Bound states of a waveguide junction with three leads

· · ↑ · · · ·
· A B C · · ·
· · · D E F G
H I J K · · ·
· L M N · O →
P Q · R S T ·
U · · · ↓ · ·

The lettered columns are 3, 2, 3, 2, 2, 2 and 3 wide, and the rows, from the top, 3, 3, 2, 2, 2 and 3 high. Each arrow continues its row or column to infinity. With hard walls, bound the eigenvalues λₙ of −∇² below the continuum.

Bounds are rounded outwards (lower ones down, upper ones up). Gaps and binding energies come from the printed numbers.

The leads are 2 and 3 wide, so the continuum's edge is π²/9 = 1.096623. Hersch's method gives each shared border its own number p, and adds p∫ψ² over that border to the energy on one side and −p∫ψ² on the other, which changes nothing in total. Each piece then separates into intervals with these Robin coefficients at their ends (∞ at walls), and λ₁ is at least the lowest piece's level. The table gives each interval's two coefficients and its ground state, with rounded constants and coordinates measured within the piece, and adds up the exact levels, each rounded down.

piece | x ends: ground state | y ends: ground state | level ≥
A | (∞, −0.73): sinh(0.615x) | (∞, ∞): sin(πy/3) | −0.379 + 1.096 = 0.717
B | (0.73, 0.03): sin(0.387x + 0.49) | (∞, 0.62): sin(0.753y) | 0.149 + 0.567 = 0.716
C | (−0.03, ∞): sin(0.766(2−x)) | (−0.19, ∞): sin(0.363(3−y)) | 0.586 + 0.131 = 0.717
D | (∞, 0.61): sin(1.05x) | (−0.6, 0.19): cosh(0.616(3−y) + 0.32) | 1.099 − 0.380 = 0.719
E | (−0.61, 0.62): sinh(0.609(2−x) + 2.4) | (∞, ∞): sin(πy/3) | −0.371 + 1.096 = 0.725
F | (−0.62, 0.64): sinh(0.618(2−x) + 2.0) | (∞, ∞): sin(πy/3) | −0.383 + 1.096 = 0.713
G | (−0.64, ∞): sinh(0.607(3−x)) | (∞, ∞): sin(πy/3) | −0.369 + 1.096 = 0.727
H | (∞, −1.32): sinh(1.32x) | (∞, ∞): sin(πy/2) | −1.740 + 2.467 = 0.727
I | (1.32, −0.3): sin(0.260x + 0.19) | (0.03, ∞): sin(0.804(2−y)) | 0.067 + 0.646 = 0.713
J | (0.3, 0.12): cos(0.348x − 0.71) | (−0.02, ∞): sin(0.772(2−y)) | 0.121 + 0.596 = 0.717
K | (−0.12, ∞): sin(0.701(2−x)) | (0.02, 0.6): cos(0.473y − 0.042) | 0.490 + 0.223 = 0.713
L | (∞, −0.12): sin(0.701x) | (0.75, −0.03): sin(0.473y + 0.56) | 0.490 + 0.223 = 0.713
M | (0.12, 0.13): cos(0.280x − 0.40) | (∞, 0.02): sin(0.798y) | 0.078 + 0.636 = 0.714
N | (−0.13, ∞): sin(0.693(2−x)) | (0.8, −0.02): sin(0.490y + 0.55) | 0.479 + 0.240 = 0.719
O | (∞, 1.32): sin(1.20x) | (−0.91, ∞): sinh(0.852(2−y)) | 1.443 − 0.726 = 0.717
P | (∞, −0.66): sinh(0.631x) | (0.64, ∞): sin(1.06(2−y)) | −0.398 + 1.118 = 0.720
Q | (0.66, ∞): sin(1.06(2−x)) | (∞, −0.75): sinh(0.644y) | 1.130 − 0.415 = 0.715
R | (∞, 0.85): sin(1.11x) | (∞, −0.8): sinh(0.713y) | 1.236 − 0.508 = 0.728
S | (−0.85, 0.82): cosh(0.851(2−x) + 2.0) | (1.32, ∞): sin(1.20(2−y)) | −0.725 + 1.443 = 0.718
T | (−0.82, ∞): sinh(0.739(2−x)) | (∞, 0.91): sin(1.13y) | −0.546 + 1.266 = 0.720
U | (∞, ∞): sin(πx/3) | (∞, −0.64): sinh(0.607y) | 1.096 − 0.369 = 0.727

The lead at B, with p = −0.62, has π²/9 − 0.62² ≥ 0.712 and the leads at O and S, with p = −1.32, have π²/4 − 1.32² ≥ 0.725. So λ₁ ≥ 0.712.

Cutting off a lead 1.5 widths down with a Robin wall of coefficient κ leaves a tail that costs at least its threshold minus κ². So λₙ is at least the smaller of that and the cut region's n-th level, which finite elements bound by Lehmann–Goerisch. The same functions, with tails that decay at the rate κ, give upper bounds. Binding is the edge minus the upper bound.

n | widest lead's κ | lower | upper | binding/edge | gap/binding
1 | 0.573 | 0.768150 | 0.768165 | 30.0% | 0.0046%
2 | 0.4371 | 0.905459 | 0.905483 | 17.4% | 0.013%

Neumann cuts at the arrows' tails (Robin ones in narrower leads) leave level 3 at or above 1.159, so exactly two levels lie below the edge. The maps give the trial probabilities in percent (uncertified), with the sign of ψ, or ± where both signs matter.

n = 1, with under 1% in the leads:
 · <1 <1 <1  ·  ·  ·
 ·  ·  ·  1 <1 <1 <1
<1  7 34  8  ·  ·  ·
 ·  8 34  8  · <1  ·
<1 <1  · <1 <1 <1  ·
<1  ·  ·  ·  ·  ·  ·

n = 2, with 21% in the leads:
  ·  +6 +64  +8   ·   ·   ·
  ·   ·   ·  +1  <1  <1  <1
 <1  <1  <1  <1   ·   ·   ·
  ·  <1  <1  <1   ·  <1   ·
 <1  <1   ·  <1  <1  <1   ·
 <1   ·   ·   ·   ·   ·   ·